Casimir bounds for Mn₁₅ as a polyhedron of 7 triangles, 3 quadrilaterals, 3 pentagons and 1 hexagon

All 15 sites are Mn³⁺ (s = 2). H = Σ J Sᵢ·Sⱼ over 27 bonds (model values, cm⁻¹):
J = 20 on the path 1–2–…–15, 1–3, 1–10, 2–12, 2–13, 3–5, 4–10, 5–7, 6–9, 7–14, 8–14, 9–11, 11–15, 13–15
Bound E₀, the lowest of its 3.1×10¹⁰ energies, by splitting H into solvable pieces.

Bounds are rounded outwards (lower ones down, upper ones up). Gaps, the slack and its shares come from the printed numbers.

If H is a sum of pieces, E₀ is at least the sum of their lowest eigenvalues. S(A) sums the spins on the sites A, so S(A)² = Σ s(s+1) + 2Σ Sᵢ·Sⱼ. Two such spins of sizes a and b, coupled to c (written a ⊗ b → c), have S(A)·S(B) = [c(c+1) − a(a+1) − b(b+1)]/2. Images are under the 6 symmetries generated by (1 12)(3 13)(4 15)(5 14)(6 8)(10 11) and (1 4)(2 5)(6 12)(7 13)(8 15)(9 11).

Minimizing each bond, E₀ ≥ −27×20×2×(2 + 1) = −3240. That would need S₂·S(1,3,12,13) = −4×6 = −24, below its minimum −18.

A star is a site with some of its neighbours. A linear program shares the couplings among stars:
  10 S₂·S(1,3,12,13) ≥ −10×2×(8 + 1) = −180; likewise S₅·S(3,4,6,7) and S₁₄·S(7,8,13,15)
  10 S₃·S(1,2,4,5) ≥ −10×2×(8 + 1) = −180; likewise S₇·S(5,6,8,14) and S₁₃·S(2,12,14,15)
  10 S₉·S(6,8,10,11) ≥ −10×2×(8 + 1) = −180; likewise S₁₀·S(1,4,9,11) and S₁₁·S(9,10,12,15)
  10 S₁·S(2,3,10) ≥ −10×2×(6 + 1) = −140 [6 images]
Pairs in several pieces get their full J: 2×10 = 20 on 1–2, 1–3, 1–10, 2–3, 9–10 (and pairs equivalent by symmetry). So E₀ ≥ −3×180 − 3×180 − 3×180 − 6×140 = −2460. No weights do better: ⟨Sᵢ·Sⱼ⟩ = −5 on 1–2, 1–3, 9–10; −4 on 1–10, 2–3 (and images) obeys all such inequalities at this energy. But it makes S(9,10,11)² = 18 + 2×(−3×5) = −12, below its minimum 0.

Adding triangles:
  10 S(1,2,3)² ≥ 0; likewise S(2,12,13)², S(3,4,5)², S(5,6,7)², S(7,8,14)² and S(13,14,15)²
  20 S₉·S(6,8) ≥ −20×2×(4 + 1) = −200; likewise S₁₀·S(1,4) and S₁₁·S(12,15)
  10 S(9,10,11)² ≥ 0
Subtract the squares' s(s+1) terms, 210×6 = 1260. So E₀ ≥ −3×200 − 1260 = −1860. Bicliques such as S(1,4)·S(3,10) gain nothing.

S(A)², S(B)² and S(A)·S(B) commute, so mixed pieces are solvable too, bonded or not:
  10.6 S₉·S(6,8,10,11) + 1.5 S(6,8,10,11)² is least at 2 ⊗ 7 → 5: 10.6×(−16) + 1.5×56 = −85.6 [3 images]
  −3 S(9,10)·S(11,12,15) + 0.9 S(9,10)² + 1.5 S(11,12,15)² is least at 4 ⊗ 4 → 8: −3×16 + 0.9×20 + 1.5×20 = 0 [3 images]
  10 S(1,2,3)² ≥ 0; likewise S(2,12,13)², S(3,4,5)², S(5,6,7)², S(7,8,14)² and S(13,14,15)²
  6.4 S₉·S(6,8) − 3 S(6,8)² is least at 2 ⊗ 4 → 2: 6.4×(−10) − 3×20 = −124 [3 images]
Pairs in several pieces get their full J: 2×3 − 6 = 0 on 1–4; 3 − 3 = 0 on 1–9, 1–11; 10.6 + 6.4 + 3 = 20 on 1–10; 2×10.6 + 3 + 1.8 − 2×3 = 20 on 9–10 (and pairs equivalent by symmetry). Subtract the squares' s(s+1) terms, 198.9×6 = 1193.4. So E₀ ≥ −3×85.6 − 3×124 − 1193.4 = −1822.2.

Any state's mean energy bounds E₀ from above. A collinear state with 3, 6, 8, 10, 11, 13 down frustrates 1–2, 2–12, 4–5, 5–7, 7–14, 10–11, 14–15 and gives −20×80 + 7×80 = −1040. In a coupled state Sᵢ acts as gᵢS(A) (projection theorem), with g = 1 at first. Joining A to B adds the energy K times the product S(A)·S(B), where K = Σ J gᵢgⱼ over the bonds between them:
  Align S(1,4) to 4: g = 1/2.
  Align S(2,5) to 4: g = 1/2.
  Align S(6,8,13) to 6: g = 1/3.
  Align S(9,12,15) to 6: g = 1/3.
  S(1,4) with S₁₀, 4 ⊗ 2 → 2: product (6 − 20 − 6)/2 = −10, K = 2×20×(1/2) = 20, energy −200; g scales by (20 − 10)/6 = 5/3 and −2/3.
  S(1,4,10) with S₃, 2 ⊗ 2 → 2: product (6 − 6 − 6)/2 = −3, K = 2×20×(5/6) = 100/3, energy −100; g scales by 1/2 and 1/2.
  S(1,3,4,10) with S(2,5), 2 ⊗ 4 → 2: product (6 − 6 − 20)/2 = −10, K = 2×20×(5/12)×(1/2) + 2×20×(1/2)×(1/2) = 55/3, energy −550/3; g scales by (6 − 10)/6 = −2/3 and 5/3.
  S(1…5,10) with S₁₄, 2 ⊗ 2 → 4: product (20 − 6 − 6)/2 = 4, K = 0, energy 0; g scales by 1/2 and 1/2.
  S(9,12,15) with S₁₁, 6 ⊗ 2 → 4: product (20 − 42 − 6)/2 = −14, K = 3×20×(1/3) = 20, energy −280; g scales by (42 − 14)/20 = 7/5 and −2/5.
  S₇ with S(9,11,12,15), 2 ⊗ 4 → 6: product (42 − 6 − 20)/2 = 8, K = 0, energy 0; g scales by (6 + 8)/42 = 1/3 and 2/3.
  S(1…5,10,14) with S(7,9,11,12,15), 4 ⊗ 6 → 6: product (42 − 20 − 42)/2 = −10, K = 20×(14/45)×(5/12) + 20×(1/3)×(5/12) + 20×(1/9)×(14/45) + 20×(−4/15)×(1/9) + 20×(1/3)×(1/2) + 20×(14/45)×(1/2) = 965/81, energy −9650/81; g scales by (20 − 10)/42 = 5/21 and 16/21.
  S(1…5,7,9,10,11,12,14,15) with S(6,8,13), 6 ⊗ 6 → 0: product (0 − 42 − 42)/2 = −42, K = 2×20×(25/252)×(1/3) + 2×20×(16/63)×(1/3) + 4×20×(32/135)×(1/3) + 2×20×(5/42)×(1/3) = 1022/81, energy −14308/27.
So E₀ ≤ −200 − 100 − 550/3 − 280 − 9650/81 − 14308/27 < −1412.3, with S = 0.

method | certified E₀ | relative gap to −1543.3
27 bonds | ≥ −3240.0 | 110%
+ 123 stars | ≥ −2460.0 | 59%
+ 7 triangles | ≥ −1860.0 | 21%
+ 3 bicliques | ≥ −1860.0 | 21%
15 pieces as above | ≥ −1822.2 | 18%
best mixed pieces found on pairs, ≤ 6 connected sites, stars or bicliques (0.3 s) | ≥ −1749.9 | 13%
SDP, ⟨O†O⟩ ≥ 0 for O linear in the spins (22 moments, <0.1 s) | ≥ −1955.3 | 27%
SDP, O quadratic (996 moments, 2 s) | ≥ −1599.2 | 3.6%
collinear | ≤ −1040.0 | 33%
coupled | ≤ −1412.3 | 8.5%
matrix-product state (80 multiplets kept, S = 0, 6 s) | ≤ −1543.3 | 0

Uncertified ⟨Sᵢ·Sⱼ⟩, averaged over images, in the matrix-product state (coupled state in brackets): −1.81 (−1.68) on 1–2, −2.92 (−3.12) on 1–3, −4.66 (−4.33) on 1–10, −2.51 (−1.85) on 2–3, −1.91 (−1.57) on 9–10. The last split's slack, −1543.3 + 1822.2 = 278.9, divides among its pieces by how far their means in that state (from unrounded correlations) exceed their minima:
piece | mean | minimum | share with images
10 S(1,2,3)² | 35 | 0 | 75%
−3 S(9,10)·S(11,12,15) + 0.9 S(9,10)² + 1.5 S(11,12,15)² | 11 | 0 | 12%
6.4 S₉·S(6,8) − 3 S(6,8)² | −117.9 | −124 | 7%
10.6 S₉·S(6,8,10,11) + 1.5 S(6,8,10,11)² | −79.8 | −85.6 | 6%